A bound from hypervirial identities for a quadratic-plus-quartic potential in two dimensions

(a) A particle in two dimensions has H = −∇² + V with V = r⁴/2 + r²/4 (ħ²/2m = 1). E₀ is its lowest energy. Bound E₀ from below using only the relations between the moments of an eigenstate.
(b) E₀ is its lowest energy with angular momentum ℓ = 1. The rest is as in (a).

Bounds are rounded outwards (lower ones down, upper ones up). Gaps and percentages come from the rounded numbers as printed.

(a) The ground state has no node, so work among radial states. Here ∇²ψ = ψ″ + ψ′/r, with weight r.

In an eigenstate the commutator of H with rⁿ⁺¹ d/dr averages to zero. Eliminating ψ′² by the equation of motion leaves E⟨rⁿ⟩ = ⟨rⁿV + rⁿ⁺¹V′/(2n + 2)⟩ − (n³/(4(n + 1)))⟨rⁿ⁻²⟩. A combination of these reads E⟨w⟩ = ⟨wU⟩, and if its weight w(r) is positive then E ≥ inf U.

Here
  n = 0: E = ⟨3r⁴/2 + r²/2⟩
  n = 2: E⟨r²⟩ = ⟨5r⁶/6 + r⁴/3 − 2/3⟩
  n = 4: E⟨r⁴⟩ = ⟨7r⁸/10 + 3r⁶/10 − 16r²/5⟩
The weight w = r⁴ − 5r²/2 + 2 = (r² − 5/4)² + 7/16 gives wU = 7r⁸/10 − 107r⁶/60 + 13r⁴/6 − 11r²/5 + 5/3, and
  (2r⁴ − 5r² + 4)(U − 4/5) = 7r⁸/5 − 107r⁶/30 + 41r⁴/15 − 2r²/5 + 2/15 = (7/5)r⁴(r² − 107/84)² + (3/10)(r² − 2/3)² + 163r⁴/1008 ≥ 0
so E₀ ≥ 4/5 = 0.8.

Upper bound. The mean energy of any trial state is at least E₀. The state ψ = e^(−ar²/2) has ⟨rⁿ⁺²⟩/⟨rⁿ⟩ = (n + 2)/(2a), and kinetic energy a. So ⟨H⟩ = a + 1/a² + 1/(4a), which has a minimum near a = 1.33, and a = 4/3 gives E₀ ≤ 4/3 + 9/16 + 3/16 = 25/12 < 2.084.

So 0.800 ≤ E₀ ≤ 2.084, a gap of 62% of the zero-point energy. Numerically (uncertified) E₀ ≈ 2.0604. On the same scale the lower bound misses it by 61%, and the upper by 1.1%.

(b) Writing ψ = re^(iθ)f(r) makes f a radial function in 4 dimensions, with ∇²f = f″ + 3f′/r and weight r³.

Eliminating f′² by the equation of motion leaves E⟨rⁿ⟩ = ⟨rⁿV + rⁿ⁺¹V′/(2n + 2)⟩ − (n(n − 2)(n + 2)/(4(n + 1)))⟨rⁿ⁻²⟩.

Here
  n = 2: E⟨r²⟩ = ⟨5r⁶/6 + r⁴/3⟩
  n = 4: E⟨r⁴⟩ = ⟨7r⁸/10 + 3r⁶/10 − 12r²/5⟩
  n = 6: E⟨r⁶⟩ = ⟨9r¹⁰/14 + 2r⁸/7 − 48r⁴/7⟩
The weight w = r⁶ − 5r⁴ + 7r² = r²(r² − 5/2)² + 3r²/4 gives wU = 9r¹⁰/14 − 45r⁸/14 + 13r⁶/3 − 95r⁴/21 + 12r², and
  (r⁴ − 5r² + 7)(U − 8/5) = 9r⁸/14 − 45r⁶/14 + 41r⁴/15 + 73r²/21 + 4/5 = r²(r² − 17/6)²(9r²/14 + 3/7) + r⁴/840 + r²/28 + 4/5 ≥ 0
so E₀ ≥ 8/5 = 1.6.

Upper bound. The state f = e^(−ar²/2) has ⟨rⁿ⁺²⟩/⟨rⁿ⟩ = (n + 4)/(2a), and kinetic energy 2a. So ⟨H⟩ = 2a + 3/a² + 1/(2a), which has a minimum near a = 1.50, and a = 3/2 gives E₀ ≤ 3 + 4/3 + 1/3 = 14/3 < 4.67.

So 1.60 ≤ E₀ ≤ 4.67, a gap of 66% of the height above the bottom of the well. Numerically (uncertified) E₀ ≈ 4.629. On the same scale the lower bound misses it by 65%, and the upper by 0.89%.